The best order of 8 unequal ions in a linear harmonic trap

8 classical particles move on the x axis: 3 of kind A (charge q = 2, trap energy x²), 2 of kind B (charge q = 3, trap energy 1.5x²), 1 of kind C (charge q = 6, trap energy 3x²) and 2 of kind D (charge q = 9, trap energy 4.5x²). A pair at distance r adds qq′/r. Find the order in the ground state, and enclose its energy E₀.

Bounds, including the cost of other orders, are rounded outwards (lower ones down, upper ones up), and the closest rival's energy down and its slack up. Percentages come from the printed bounds.

Clusters first. Write each trap energy as kx²/2. The k total 36, so Lagrange's identity bounds the trap energy below by Σ_pairs kk′r²/72, and each pair can be minimized alone.
pair | number | energy | best r | minimum
AA | 3 | (1/18)r² + 4/r | 3.302 | 1.8171
AB | 6 | (1/12)r² + 6/r | 3.302 | 2.7257
AC | 3 | (1/6)r² + 12/r | 3.302 | 5.4514
AD | 6 | (1/4)r² + 18/r | 3.302 | 8.1770
BB | 1 | (1/8)r² + 9/r | 3.302 | 4.0885
BC | 2 | (1/4)r² + 18/r | 3.302 | 8.1770
BD | 4 | (3/8)r² + 27/r | 3.302 | 12.2656
CD | 2 | (3/4)r² + 54/r | 3.302 | 24.5311
DD | 1 | (9/8)r² + 81/r | 3.302 | 36.7967
So E₀ ≥ 242.58. The sum of a triple's three such pair energies has the minimum (certified as below) AAA 6.082 (×1), ABA 8.013 (×6), ACA 13.635 (×3), ADA 19.165 (×6), ABB 10.567 (×3), ACB 17.653 (×6), ADB 24.599 (×12), ADC 40.730 (×6), ADD 56.683 (×3), BCB 22.288 (×1), BDB 30.679 (×2), BDC 48.681 (×4), BDD 66.428 (×2), CDD 95.102 (×1). Each pair lies in 6 triples, and dividing the total by 6 gives E₀ ≥ 260.60. The 70 clusters of 4, divided by 15, give 276.86. The 56 clusters of 5, divided by 20, give 290.34.

In a fixed order each pair energy is convex in x′ − x, so it lies above its tangent at trial positions, a constant force qq′/r². The particles then decouple. With G the net force on one from the others, minimizing kx²/2 − Gx gives E ≥ E_trial − Σ (kx − G)²/(2k) for that whole order. Take AABDDCBA at −4.6, −3.67, −2.75, −1.33, 0.5, 2.15, 3.44, 4.53. For each later particle, a row gives the distance, the pair energy and the force on that particle.
A₁ | 0.93, 4.301, 4.625 | 1.85, 3.243, 1.753 | 3.27, 5.505, 1.683 | 5.1, 3.529, 0.692 | 6.75, 1.778, 0.263 | 8.04, 0.746, 0.093 | 9.13, 0.438, 0.048
A₂ | 0.92, 6.522, 7.089 | 2.34, 7.692, 3.287 | 4.17, 4.317, 1.035 | 5.82, 2.062, 0.354 | 7.11, 0.844, 0.119 | 8.2, 0.488, 0.059
B₃ | 1.42, 19.014, 13.39 | 3.25, 8.308, 2.556 | 4.9, 3.673, 0.75 | 6.19, 1.454, 0.235 | 7.28, 0.824, 0.113
D₄ | 1.83, 44.262, 24.187 | 3.48, 15.517, 4.459 | 4.77, 5.66, 1.187 | 5.86, 3.072, 0.524
D₅ | 1.65, 32.727, 19.835 | 2.94, 9.184, 3.124 | 4.03, 4.467, 1.108
C₆ | 1.29, 13.953, 10.817 | 2.38, 5.042, 2.118
B₇ | 1.09, 5.505, 5.05
particle | G | kx | slack
A₁ | −9.157 | −9.2 | 0.00046
A₂ | −7.318 | −7.34 | 0.00012
B₃ | −8.202 | −8.25 | 0.00038
D₄ | −11.997 | −11.97 | 4.1×10⁻⁵
D₅ | 4.403 | 4.5 | 0.00052
C₆ | 12.726 | 12.9 | 0.0025
B₇ | 10.525 | 10.32 | 0.0070
A₈ | 9.02 | 9.06 | 0.00040
The rows' pair energies sum to 19.54 + 21.925 + 33.273 + 68.511 + 46.378 + 18.995 + 5.505, and the trap adds 107.197. The minimum for AABDDCBA is therefore in [321.312, 321.324].

trial for AABDDCBA | lower | upper | gap/E₀
equal spacing 1.3 from −4.75, matched to the equilibrium | 216 | 336 | 37%
equilibrium rounded to 0.1 | 319.8 | 321.5 | 0.53%
equilibrium rounded to 0.01 | 321.312 | 321.324 | 0.0037%
equilibrium rounded to 0.001 | 321.32239 | 321.32256 | 5.3×10⁻⁵%
Measured from the final upper bound, the cluster bounds leave 25%, 19%, 14% and 9.6%.

The closest rival, AACDDBBA, taken at −4.54, −3.59, −2.39, −0.72, 1.11, 2.49, 3.5, 4.57, has the unbalanced forces −0.008, −0.063, −0.024, 0.295, −0.424, 0.158, 0.056, −0.01, so it can't go below its energy less its slack, 321.4012 − 0.0206 = 321.3806. Certifying all 840 orders (up to reflection) at their equilibria, in interval arithmetic, took 1.8 s. The table has the lowest 14 and the highest two.
rank | order | spacings | E, at least
1 | AABDDCBA | 0.93, 0.92, 1.42, 1.83, 1.65, 1.30, 1.09 | 321.32254
2 | AACDDBBA | 0.95, 1.20, 1.67, 1.82, 1.39, 1.01, 1.07 | 321.3994
3 | ABADDCBA | 1.07, 0.90, 1.27, 1.83, 1.65, 1.30, 1.09 | 321.498
4 | AABDDCAB | 0.93, 0.92, 1.42, 1.83, 1.65, 1.15, 1.00 | 321.799
5 | AABCDDBA | 0.92, 0.90, 1.19, 1.60, 1.85, 1.54, 1.11 | 321.830
6 | AACDDBAB | 0.95, 1.20, 1.67, 1.82, 1.38, 0.88, 0.98 | 321.943
7 | AAADDCBB | 0.93, 0.80, 1.30, 1.83, 1.63, 1.25, 1.14 | 321.963
8 | ABADDCAB | 1.07, 0.90, 1.27, 1.83, 1.65, 1.15, 1.00 | 321.975
9 | AABDCDBA | 0.93, 0.92, 1.41, 1.59, 1.62, 1.53, 1.10 | 322.041
10 | ABCDDAAB | 1.09, 1.30, 1.65, 1.82, 1.26, 0.77, 0.98 | 322.060
11 | ABACDDBA | 1.06, 0.87, 1.06, 1.60, 1.85, 1.54, 1.11 | 322.063
12 | AACDDABB | 0.95, 1.20, 1.67, 1.82, 1.24, 0.86, 1.12 | 322.079
13 | AAACDDBB | 0.91, 0.78, 1.09, 1.62, 1.84, 1.48, 1.16 | 322.099
14 | ABADCDBA | 1.07, 0.89, 1.27, 1.59, 1.62, 1.53, 1.10 | 322.221
839 | DBBAAACD | 1.34, 0.82, 0.67, 0.57, 0.58, 0.91, 1.67 | 339.57
840 | DBAAABCD | 1.33, 0.70, 0.58, 0.57, 0.67, 1.03, 1.68 | 339.62
The first equilibrium's energy is at most 321.32255. So 321.32254 ≤ E₀ ≤ 321.32255, and the ground state is AABDDCBA. Any inequivalent order costs at least 0.076 more, about 0.024% of E₀.